Interstitial ordering on the pyrochlore lattice, with a hard core, V₂, V₃ and V₃′

The infinite pyrochlore lattice has sites (0,0,0), (1,1,0), (1,0,1), (0,1,1), repeated with periods (2,2,0), (2,0,2) and (0,2,2), with metric R² = x² + y² + z². Each site has an occupation n = 0 or 1, and H = Σ V nᵢnⱼ, counting each pair once, with couplings labelled by symmetry class. No two particles may form a pair of class 1. The particles model guest atoms in the octahedral sites of a spinel framework, ignoring any lower symmetry of the host.

class | R² | example | pairs per site
1 | 2 | (0,0,0) to (1,1,0) | 3
2 | 6 | (0,0,0) to (2,−1,1) | 6
3 | 8 | (0,0,0) to (−2,2,0), no site at its midpoint | 3
3′ | 8 | (0,0,0) to (2,2,0), a site at its midpoint | 3

Bound the least energy per site E₀ at each filling θ from 0 to close packing, for (V₂, V₃, V₃′) = (5, 2, −1), (2, 2, −1), (4, 3, −3), (3, −2, 2), (4, 3, 1), (4, 1, 1) and (4, 4, 3).

With spatial averages θ = ⟨n⟩ and P = ⟨nᵢnⱼ⟩, the energy per site is E = 6V₂P₂ + 3V₃P₃ + 3V₃′P₃′. An inequality that holds in every state of a small cluster can be averaged over all the cluster's symmetry images. That makes it a linear constraint on these moments in any configuration, periodic or not. Below, a, b, c, … are the values on a cluster's sites, in order, and brackets give the classes of their pairs. Coexisting domains of two structures attain the chord between their points (θ, E). Kanamori's method proves a chord to be E₀ by writing E minus the chord as a sum of nonnegative terms.

For (5, 2, −1), E = 30P₂ + 6P₃ − 3P₃′. A search of periodic cells suggests these structures, with moments (θ, P₂, P₃, P₃′):
I: the empty lattice; (0, 0, 0, 0); E = 0
II: particles only at (0,0,0), (2,2,0), (−1,3,0), (1,5,0), (0,−1,3), (3,0,3), (−2,1,3), (1,2,3), with periods (4,4,0), (4,−4,0), (2,0,6) (48-site cell); (1/6, 0, 0, 1/18); E = −1/6
III: particles only where x + y − z ≡ 2 mod 4 (4-site cell); (1/4, 0, 1/4, 1/4); E = 3/4

On the regular tetrahedron a (0,0,0), b (2,2,0), c (2,0,2), d (0,2,2) [bc, bd, cd in class 3; ab, ac, ad in 3′], the integer N = b+c+d−a has ⟨N⟩ = 2θ and ⟨N²⟩ = 4θ + 6P₃ − 6P₃′, so N(N−1) ≥ 0 gives L₁ = θ + 3P₃ − 3P₃′ ≥ 0.
Chord I–II is exact, as E + θ = L₁ + 30P₂ + 3P₃ ≥ 0.
On the 7-site cluster a (2,1,−1), b (1,2,−1), c (0,0,0), d (1,1,0), e (2,2,0), f (1,0,1), g (0,1,1) [ab, ad, ae, bd, be, cd, cf, cg, de, df, dg, fg excluded; ac, af, bc, bg, ef, eg in 2; ag, bf, ce in 3′], N = a+b+c+d+e+f+g has ⟨N⟩ = 7θ and ⟨N²⟩ = 7θ + 12P₂ + 6P₃′, so (N−1)(N−2) ≥ 0 gives L₂ = 1 − 7θ + 6P₂ + 3P₃′ ≥ 0.
On a (1,1,0), b (2,2,0), c (1,0,1), d (0,1,1), e (3,2,1), f (2,3,1), g (2,0,2), k (3,1,2), l (2,1,3), m (0,3,3), add these lines, whose means follow the arrows:
  2m − (a + b + c + e + g + k) → −4θ
  ae + af + ag + bc + bd + bk + ck + cl + dg + eg + el + fk → 12P₂
  ak + bg + ce + df + dl + fl → 6P₃
  −2(dm + fm + lm) → −6P₃′
Over 104 allowed states the least sum is −1, so L₃ = 1 − 4θ + 12P₂ + 6P₃ − 6P₃′ ≥ 0.
Chord II–III is exact, as E − (11θ − 2) = L₂ + L₃ + 12P₂ ≥ 0.
On the regular tetrahedron a (0,0,0), b (1,1,0), c (1,0,1), d (0,1,1) [all pairs excluded], only one particle fits, so L₄ = 1 − 4θ ≥ 0.
Also 1/4 − θ = (1/4)L₄, so III is close-packed.

So at chemical potential μ the ground state has θ = 1/6 for −1 < μ < 11. A linear program at fixed θ also bounds E₀, starting from the range that the one-site moment leaves each term alone (Fréchet's inequalities). The table gives its bound at the θ of II and III as larger clusters are admitted, and the worst gap there, relative to |E| = 3/4 of III.

θ | 1/6 | 1/4 | gap
each term alone (Fréchet) | −1/2 | −3/4 | 200%
plus L on ≤ 4 sites | −1/6 | −1/4 | 133%
plus L on ≤ 7 sites | −1/6 | 1/4 | 67%
plus L on ≤ 10 sites | −1/6 | 3/4 | 0

For (2, 2, −1), E = 12P₂ + 6P₃ − 3P₃′. The candidates are:
I: θ = 0, E = 0
II: θ = 1/6, E = −1/6
IV: particles only at (0,0,0), (1,4,1), with periods (2,0,2), (0,2,2), (2,2,−4) (8-site cell); (1/4, 1/24, 1/12, 1/6); E = 1/2

Chord I–II is exact, as E + θ = L₁ + 12P₂ + 3P₃ ≥ 0.
Chord II–IV is exact, as E − (8θ − 3/2) = L₁ + L₂ + (1/2)L₃ ≥ 0.
So θ = 1/6 for −1 < μ < 8. At θ = 1/4 the linear program's bound, with Fréchet's inequalities always kept, drops from 1/2 to 3/8 without L₁, 0 without L₂ and 1/4 without L₃. No other single L matters there.

For (4, 3, −3), E = 24P₂ + 9P₃ − 9P₃′. The candidates are:
I: θ = 0, E = 0
V: particles only where 5x + z ≡ 0, 2 mod 12 (24-site cell); (1/6, 0, 1/18, 1/9); E = −1/2
III: θ = 1/4, E = 0

Chord I–V is exact, as E + 3θ = 3L₁ + 24P₂ ≥ 0.
Chord V–III is exact, as E − (6θ − 3/2) = (3/2)L₃ + 6P₂ ≥ 0.
So θ = 1/6 for −3 < μ < 6.

For (3, −2, 2), E = 18P₂ − 6P₃ + 6P₃′. The candidates are:
I: θ = 0, E = 0
VI: particles only where x + y − z ≡ 2 mod 8 (8-site cell); (1/8, 0, 1/8, 0); E = −3/4
III: θ = 1/4, E = 0

On (0,0,0), (−2,2,0) [in class 3], L₅ = ⟨b(1−a)⟩ = θ − P₃ ≥ 0.
Chord I–VI is exact, as E + 6θ = 6L₅ + 18P₂ + 6P₃′ ≥ 0.
On a (2,1,−1), b (1,2,−1), c (0,0,0), d (1,1,0), e (2,2,0), f (2,−1,1), g (1,0,1), k (0,1,1), l (−1,2,1), m (1,−1,2), o (2,0,2), p (−1,1,2), r (0,2,2), add:
  −6(c + d + g + k) → −24θ
  3(ac + bc + cf + cl + cm + cp) + do + dr + eg + ek + gr + ko → 24P₂
  −2(eo + er + or) − 6(af + bl + mp) → −24P₃
  3(ak + bg + dm + dp + fk + gl) + 2(ce + co + cr) → 24P₃′
Over 176 allowed states the least sum is −6, so L₆ = 1 − 4θ + 4P₂ − 4P₃ + 4P₃′ ≥ 0.
Chord VI–III is exact, as E − (6θ − 3/2) = (3/2)L₆ + 12P₂ ≥ 0.
So θ = 1/8 for −6 < μ < 6.

For (4, 3, 1), E = 24P₂ + 9P₃ + 3P₃′. The candidates are:
I: θ = 0, E = 0
VII: particles only at (1,3,−2), (0,0,0), (2,3,1), (3,0,3), with periods (4,0,0), (2,6,0), (2,0,6) (36-site cell); (1/9, 0, 0, 0); E = 0
II: θ = 1/6, E = 1/6
IV: θ = 1/4, E = 9/4

Chord I–VII is exact, as E = 24P₂ + 9P₃ + 3P₃′ ≥ 0.
On a cluster of 21 sites, optimized weights (not listed), checked on all 4,112 allowed states, give L₇ = 24 − 202θ + 470P₂ + 138P₃ + 177P₃′ ≥ 0.
Chord VII–II is not proved: E − (3θ − 36/101) = (3/202)L₇ + (1719/101)P₂ + (702/101)P₃ + (75/202)P₃′ ≥ 0 falls 7/303 short, at moments (12/101, 0, 0, 0) for which no structure was found.
Chord II–IV is exact, as E − (25θ − 4) = 3L₁ + 4L₂ ≥ 0.
At θ = 1/4 the linear program's bound drops from 9/4 to 15/8 without L₁ and 795/824 without L₂. No other single L matters there.

For (4, 1, 1), E = 24P₂ + 3P₃ + 3P₃′. The candidates are:
I: θ = 0, E = 0
VII: θ = 1/9, E = 0
II: θ = 1/6, E = 1/6
III: θ = 1/4, E = 3/2

Chord I–VII is exact, as E = 24P₂ + 3P₃ + 3P₃′ ≥ 0.
Chord VII–II is not proved: E − (3θ − 36/101) = (3/202)L₇ + (1719/101)P₂ + (96/101)P₃ + (75/202)P₃′ ≥ 0 falls 7/303 short, at moments (12/101, 0, 0, 0) for which no structure was found.
Chord II–III is exact, as E − (16θ − 5/2) = 2L₂ + (1/2)L₃ + 6P₂ ≥ 0.
At θ = 1/4 the linear program's bound drops from 3/2 to 53/105 without L₂ and 5/4 without L₃. No other single L matters there.

For (4, 4, 3), E = 24P₂ + 12P₃ + 9P₃′. The candidates are:
I: θ = 0, E = 0
VII: θ = 1/9, E = 0
II: θ = 1/6, E = 1/2
VIII: particles only at (3,1,−2), (0,0,0), (2,2,0), (−1,3,0), (0,5,1), (−1,1,2), (0,−1,3), (3,0,3), (1,2,3), (0,1,5), with periods (4,4,0), (4,−4,0), (2,0,6) (48-site cell); (5/24, 1/24, 0, 5/72); E = 13/8
IX: particles only at (0,0,0), (1,5,0), (5,0,1), (2,3,1), (3,1,2), (1,2,3), (0,1,5), with periods (4,−2,2), (2,4,−2), (−2,2,4) (28-site cell); (1/4, 5/56, 0, 1/14); E = 39/14

Chord I–VII is exact, as E = 24P₂ + 12P₃ + 9P₃′ ≥ 0.
Chord VII–II is not proved: E − (9θ − 108/101) = (9/202)L₇ + (309/101)P₂ + (591/101)P₃ + (225/202)P₃′ ≥ 0 falls 7/101 short, at moments (12/101, 0, 0, 0) for which no structure was found.
Chord II–VIII is exact, as E − (27θ − 4) = L₁ + 4L₂ + 9P₃ ≥ 0.
Chord VIII–IX is not proved: E − ((195/7)θ − 59/14) = L₁ + 4L₂ + (3/14)L₄ + 9P₃ ≥ 0 falls 1/28 short, at moments (1/4, 1/12, 0, 1/12) for which no structure was found.
At θ = 1/4 the linear program's bound drops from 11/4 to 21/8 without L₁ and 1113/824 without L₂. No other single L matters there.

The searches whose results were kept took 2 s.